Anticommuting sets for a cluster–Ising model on an open chain of three sites

Each site has a spin ½ with Pauli matrices X, Y, Z, and a string is a product of these. Enclose the lowest eigenvalue E₀ of
  (a) H = −3X₁Z₂ − 3Z₁X₂Z₃ − 3Z₂X₃ + 2X₁X₂ + 2X₂X₃
  (b) H = −X₁Z₂ − Z₁X₂Z₃ − Z₂X₃ + X₁X₂ + X₂X₃
  (c) H = −4X₁Z₂ − 3Z₁X₂Z₃ − 4Z₂X₃ + 4Z₁Z₂ + 4Z₂Z₃
  (d) H = −X₁Z₂ − 2Z₁X₂Z₃ − Z₂X₃ − Z₁Z₂ − Z₂Z₃

Bounds are rounded outwards (lower ones down, upper ones up). Percentages come from the rounded numbers as printed.

(a) Giving each term its own lowest eigenvalue, E₀ ≥ −13. These terms anticommute:
  X₁Z₂ with X₁X₂, X₂X₃
  Z₁X₂Z₃ with X₁X₂, X₂X₃
  Z₂X₃ with X₁X₂, X₂X₃
A sum Σ aP of mutually anticommuting strings squares to Σ a², so it is at least −√(Σ a²). Splitting the terms into such groups,
  2X₁X₂ − 3X₁Z₂ ≥ −√(4 + 9) = −√13
  2X₂X₃ − 3Z₂X₃ ≥ −√(4 + 9) = −√13
  −3Z₁X₂Z₃ ≥ −3
and E₀ ≥ −3 − 2√13 ≥ −10.2112.

Putting a = ⟨P⟩ gives Σ⟨P⟩² ≤ 1 on any such set. These inequalities can be added with weights, even where the sets overlap. The weighted sets
  2 × {X₁Z₂, X₁X₂}
  1 × {Z₂X₃, X₁X₂}
  1 × {Z₂X₃, X₂X₃}
  2 × {Z₁X₂Z₃, X₂X₃}
add up to 2⟨X₁Z₂⟩² + 2⟨Z₁X₂Z₃⟩² + 2⟨Z₂X₃⟩² + 3⟨X₁X₂⟩² + 3⟨X₂X₃⟩² ≤ 6. By Cauchy–Schwarz, with each squared coupling divided by its coefficient in that sum,
  ⟨H⟩² ≤ 6·(9/2 + 9/2 + 9/2 + 4/3 + 4/3) = 97,
so E₀ ≥ −√97 ≥ −9.8489.

For an upper bound, take the state (unnormalized, with Z = 1 on ↑):
  3|↑↑↑⟩ + 2|↑↑↓⟩ + 2|↑↓↑⟩ − 3|↑↓↓⟩ + 2|↓↑↑⟩ + 3|↓↑↓⟩ − 3|↓↓↑⟩ + 2|↓↓↓⟩ on sites 1, 2 and 3, with ⟨X₁X₂⟩ = ⟨X₂X₃⟩ = −5/13, ⟨X₁Z₂⟩ = ⟨Z₂X₃⟩ = ⟨Z₁X₂Z₃⟩ = 12/13
This gives ⟨H⟩ = −3·(12/13) − 3·(12/13) − 3·(12/13) + 2·(−5/13) + 2·(−5/13) = −128/13 ≤ −9.8461.

Hence −9.8489 ≤ E₀ ≤ −9.8461, a gap of 0.028% of the trial energy's depth below the spectrum's mean (at 0). Numerically (uncertified) E₀ ≈ −9.84886, so the upper bound has all of the slack, but for rounding.

(b) Term by term, E₀ ≥ −5. Grouping the terms,
  X₁X₂ − X₁Z₂ ≥ −√(1 + 1) = −√2
  X₂X₃ − Z₂X₃ ≥ −√(1 + 1) = −√2
  −Z₁X₂Z₃ ≥ −1
and E₀ ≥ −1 − 2√2 ≥ −3.8285.

The weighted sets
  2 × {X₁Z₂, X₁X₂}
  1 × {Z₂X₃, X₁X₂}
  1 × {Z₂X₃, X₂X₃}
  2 × {Z₁X₂Z₃, X₂X₃}
add up to 2⟨X₁Z₂⟩² + 2⟨Z₁X₂Z₃⟩² + 2⟨Z₂X₃⟩² + 3⟨X₁X₂⟩² + 3⟨X₂X₃⟩² ≤ 6. By Cauchy–Schwarz,
  ⟨H⟩² ≤ 6·(1/2 + 1/2 + 1/2 + 1/3 + 1/3) = 13,
so E₀ ≥ −√13 ≥ −3.6056.

For an upper bound, take the state:
  2|↑↑↑⟩ + |↑↑↓⟩ + |↑↓↑⟩ − 2|↑↓↓⟩ + |↓↑↑⟩ + 2|↓↑↓⟩ − 2|↓↓↑⟩ + |↓↓↓⟩ on sites 1, 2 and 3, with ⟨X₁X₂⟩ = ⟨X₂X₃⟩ = −3/5, ⟨X₁Z₂⟩ = ⟨Z₂X₃⟩ = ⟨Z₁X₂Z₃⟩ = 4/5
This gives ⟨H⟩ = −4/5 − 4/5 − 4/5 − 3/5 − 3/5 = −18/5 = −3.6.

Hence −3.6056 ≤ E₀ ≤ −3.6, a gap of 0.16% of the trial energy's depth below the spectrum's mean (at 0). Numerically E₀ ≈ −3.60555, so the upper bound has all of the slack, but for rounding.

(c) Term by term, E₀ ≥ −19. These terms anticommute:
  X₁Z₂ with Z₁Z₂
  Z₁X₂Z₃ with Z₁Z₂, Z₂Z₃
  Z₂X₃ with Z₂Z₃
Grouping the terms,
  −4X₁Z₂ + 4Z₁Z₂ ≥ −√(16 + 16) = −4√2
  −4Z₂X₃ + 4Z₂Z₃ ≥ −√(16 + 16) = −4√2
  −3Z₁X₂Z₃ ≥ −3
and E₀ ≥ −3 − 8√2 ≥ −14.3138.

The weighted sets
  5 × {X₁Z₂, Z₁Z₂}
  2 × {Z₁X₂Z₃, Z₁Z₂}
  5 × {Z₂X₃, Z₂Z₃}
  2 × {Z₁X₂Z₃, Z₂Z₃}
add up to 5⟨X₁Z₂⟩² + 4⟨Z₁X₂Z₃⟩² + 5⟨Z₂X₃⟩² + 7⟨Z₁Z₂⟩² + 7⟨Z₂Z₃⟩² ≤ 14. By Cauchy–Schwarz,
  ⟨H⟩² ≤ 14·(16/5 + 9/4 + 16/5 + 16/7 + 16/7) = 1851/10,
so E₀ ≥ −13.6052.

For an upper bound, take the state:
  2|↑↑↑⟩ + 3|↑↑↓⟩ + 6|↑↓↑⟩ − 3|↑↓↓⟩ + 3|↓↑↑⟩ + 6|↓↑↓⟩ − 3|↓↓↑⟩ + 2|↓↓↓⟩ on sites 1, 2 and 3, with ⟨X₁Z₂⟩ = ⟨Z₂X₃⟩ = 24/29, ⟨Z₁Z₂⟩ = ⟨Z₂Z₃⟩ = −16/29, ⟨Z₁X₂Z₃⟩ = 21/29
This gives ⟨H⟩ = −4·(24/29) − 3·(21/29) − 4·(24/29) + 4·(−16/29) + 4·(−16/29) = −383/29 ≤ −13.2068.

Hence −13.6052 ≤ E₀ ≤ −13.2068, a gap of 3.0% of the trial energy's depth below the spectrum's mean (at 0). Numerically E₀ ≈ −13.2135, so the lower bound has 98% of the slack. In the numerical ground state the sets have Σ⟨P⟩² ≈ 0.99, 0.83, 0.99, 0.83. Equality in the bound would need, among other things, ⟨Z₁Z₂⟩ ≈ −0.59, ⟨Z₂Z₃⟩ ≈ −0.59 and ⟨Z₁X₂Z₃⟩ ≈ 0.77, where that state has −0.53, −0.53 and 0.74.

(d) Term by term, E₀ ≥ −6. Grouping the terms,
  −Z₁Z₂ − 2Z₁X₂Z₃ ≥ −√(1 + 4) = −√5
  −Z₂X₃ − Z₂Z₃ ≥ −√(1 + 1) = −√2
  −X₁Z₂ ≥ −1
and E₀ ≥ −1 − √2 − √5 ≥ −4.6503.

The weighted sets
  1 × {X₁Z₂, Z₁Z₂}
  1 × {Z₁X₂Z₃, Z₁Z₂}
  1 × {Z₂X₃, Z₂Z₃}
  1 × {Z₁X₂Z₃, Z₂Z₃}
add up to ⟨X₁Z₂⟩² + 2⟨Z₁X₂Z₃⟩² + ⟨Z₂X₃⟩² + 2⟨Z₁Z₂⟩² + 2⟨Z₂Z₃⟩² ≤ 4. By Cauchy–Schwarz,
  ⟨H⟩² ≤ 4·(1 + 4/2 + 1 + 1/2 + 1/2) = 20,
so E₀ ≥ −2√5 ≥ −4.4722.

For an upper bound, take the state:
  6|↑↑↑⟩ + 4|↑↑↓⟩ + 3|↑↓↑⟩ − 4|↑↓↓⟩ + 4|↓↑↑⟩ + 3|↓↑↓⟩ − 4|↓↓↑⟩ + 6|↓↓↓⟩ on sites 1, 2 and 3, with ⟨X₁Z₂⟩ = ⟨Z₂X₃⟩ = 72/77, ⟨Z₁Z₂⟩ = ⟨Z₂Z₃⟩ = 27/77, ⟨Z₁X₂Z₃⟩ = 68/77
This gives ⟨H⟩ = −72/77 − 2·(68/77) − 72/77 − 27/77 − 27/77 = −334/77 ≤ −4.3376.

Hence −4.4722 ≤ E₀ ≤ −4.3376, a gap of 3.1% of the trial energy's depth below the spectrum's mean (at 0). Numerically E₀ ≈ −4.3402, so the lower bound has 98% of the slack. In the ground state the sets have Σ⟨P⟩² ≈ 0.99, 0.91, 0.99, 0.91. Equality in the bound would need, among other things, ⟨Z₁Z₂⟩ ≈ 0.45 and ⟨Z₂Z₃⟩ ≈ 0.45, where that state has 0.34 and 0.34.